Solvable potentials from below for a cosh-type well in three-dimensional hyperbolic space

(a) A particle in three-dimensional hyperbolic space of curvature −1 has H = −∇² + V with V = cosh²r − 8 sech⁴r (ħ²/2m = 1), where r is the distance from a fixed point. E₀ < E₁ < … are its levels among radial states. Bound the first levels from below, each by its own solvable potential, and enclose the spacing E₁ − E₀.
(b) As in (a), with V = 4 cosh²r − 8 sech⁴r.

Bounds are rounded outwards (lower ones down, upper ones up). Percentages and bounds on E₁ − E₀ come from the rounded numbers as printed.

(a) Here ∇²ψ = ψ″ + 2ψ′ coth r, with weight sinh²r. Put y = sech²r ∈ (0, 1], so that y′ = −2y tanh r, tanh²r = 1 − y and V = 1/y − 8y².

By the min–max principle, V ≥ V₀ + C everywhere puts each level at least C above the matching level of V₀. The best V₀ can differ for each n.

Level n = 0. The Pöschl–Teller potential V₀ = −221y/16 has levels eₙ = 1 − (9/4 − 2n)² for n < 9/8, and a continuum from 1. Since
  y(V − V₀ − 20/3) = 1 − 20y/3 + 221y²/16 − 8y³ = (y − 1/3)²(173/21 − 8y) + (27/112)(y − 16/27)² ≥ 0
min–max gives E₀ ≥ −65/16 + 20/3 = 125/48.

Level n = 1. The Pöschl–Teller potential V₀ = −20y has levels eₙ = 1 − (3 − 2n)² for n < 3/2, and a continuum from 1. Since
  y(V − V₀ − 17/2) = 1 − 17y/2 + 20y² − 8y³ = (y − 1/4)²(16 − 8y) ≥ 0
min–max gives E₁ ≥ 17/2.

Level n = 2. The Pöschl–Teller potential V₀ = −42y has levels eₙ = 1 − (5 − 2n)² for n < 5/2, and a continuum from 1. Since
  y(V − V₀ − 38/3) = 1 − 38y/3 + 42y² − 8y³ = (y − 1/6)²(100/3 − 8y) + 6(y − 1/9)² ≥ 0
min–max gives E₂ ≥ 38/3.

Upper bounds. The eigenvalues of H on any two-dimensional subspace, its Ritz values, lie above E₀ and E₁ in turn. Take φ = sech³r and the orthogonal χ = (y − 4/7)φ. Matrix elements are taken as (g, Hh) = ∫(g′h′ + Vgh). Averaging over the normalized φ², ⟨yⁿ⁺¹⟩/⟨yⁿ⟩ = 2(n + 2)/(2n + 7), so ⟨1/y⟩ = 5/2, ⟨y⟩ = 4/7, ⟨y²⟩ = 8/21, ⟨y³⟩ = 64/231 and ⟨y⁴⟩ = 640/3003. Then
  (φ, Hφ) = ⟨1/y + 9 − 9y − 8y²⟩ = 5/2 + 9 − 36/7 − 64/21 = 139/42
  (φ, Hχ) = ⟨−4/(7y) − 29/7 + 141y/7 − 73y²/7 − 8y³⟩ = −10/7 − 29/7 + 564/49 − 584/147 − 512/231 = −135/539
  (χ, Hχ) = ⟨16/(49y) + 88/49 − 935y/49 + 1937y²/49 − 111y³/7 − 8y⁴⟩ = 40/49 + 88/49 − 3740/343 + 15496/1029 − 2368/539 − 5120/3003 = 32836/49049
  ‖χ‖² = ⟨16/49 − 8y/7 + y²⟩ = 16/49 − 32/49 + 8/21 = 8/147
The Ritz values solve (E − 139/42)(E − 24627/2002) = 54675/47432, so E₀ ≤ 6697/858 − √((13501/3003)² + 54675/47432) < 3.19 and E₁ ≤ 6697/858 + √((13501/3003)² + 54675/47432) < 12.43.

So 2.60 ≤ E₀ ≤ 3.19 and 8.50 ≤ E₁ ≤ 12.43, which gives 5.31 ≤ E₁ − E₀ ≤ 9.83. Numerically (not certified) the levels are 3.041, 11.162 and 20.405, so the lower bounds 2.60, 8.50 and 12.66 miss by 5.4%, 33% and 95% of the first spacing.

(b) Put y = sech²r ∈ (0, 1], so that y′ = −2y tanh r, tanh²r = 1 − y and V = 4/y − 8y².

Level n = 0. The Pöschl–Teller potential V₀ = −20y has levels eₙ = 1 − (3 − 2n)² for n < 3/2, and a continuum from 1. Since
  y(V − V₀ − 63/4) = 4 − 63y/4 + 20y² − 8y³ = (y − 5/8)²(39/4 − 8y) + (1/4)(y − 7/8)² ≥ 0
min–max gives E₀ ≥ −8 + 63/4 = 31/4.

Level n = 1. The Pöschl–Teller potential V₀ = −30y has levels eₙ = 1 − (4 − 2n)² for n < 2, and a continuum from 1. Since
  y(V − V₀ − 62/3) = 4 − 62y/3 + 30y² − 8y³ = (y − 5/12)²(551/24 − 8y) + (3/8)(y − 7/36)² ≥ 0
min–max gives E₁ ≥ −3 + 62/3 = 53/3.

Level n = 2. The Pöschl–Teller potential V₀ = −56y has levels eₙ = 1 − (6 − 2n)² for n < 3, and a continuum from 1. Since
  y(V − V₀ − 117/4) = 4 − 117y/4 + 56y² − 8y³ = (y − 1/4)²(87/4 − 8y) + (121/4)(y − 13/44)² ≥ 0
min–max gives E₂ ≥ −3 + 117/4 = 105/4.

Upper bounds. Take φ = sech⁴r and the orthogonal χ = (y − 2/3)φ. Averaging over the normalized φ², ⟨yⁿ⁺¹⟩/⟨yⁿ⟩ = 2(n + 3)/(2n + 9), so ⟨1/y⟩ = 7/4, ⟨y⟩ = 2/3, ⟨y²⟩ = 16/33, ⟨y³⟩ = 160/429 and ⟨y⁴⟩ = 128/429. Then
  (φ, Hφ) = ⟨4/y + 16 − 16y − 8y²⟩ = 7 + 16 − 32/3 − 128/33 = 93/11
  (φ, Hχ) = ⟨−8/(3y) − 20/3 + 104y/3 − 56y²/3 − 8y³⟩ = −14/3 − 20/3 + 208/9 − 896/99 − 1280/429 = −10/39
  (χ, Hχ) = ⟨16/(9y) + 16/9 − 316y/9 + 580y²/9 − 76y³/3 − 8y⁴⟩ = 28/9 + 16/9 − 632/27 + 9280/297 − 12160/1287 − 1024/429 = 1148/1287
  ‖χ‖² = ⟨4/9 − 4y/3 + y²⟩ = 4/9 − 8/9 + 16/33 = 4/99
The Ritz values solve (E − 93/11)(E − 287/13) = 275/169, so E₀ ≤ 2183/143 − √((974/143)² + 275/169) < 8.34 and E₁ ≤ 2183/143 + √((974/143)² + 275/169) < 22.20.

So 7.75 ≤ E₀ ≤ 8.34 and 17.66 ≤ E₁ ≤ 22.20, which gives 9.32 ≤ E₁ − E₀ ≤ 14.45. Numerically (not certified) the levels are 8.201, 21.171 and 35.520, so the lower bounds 7.75, 17.66 and 26.25 miss by 3.5%, 27% and 71% of the first spacing.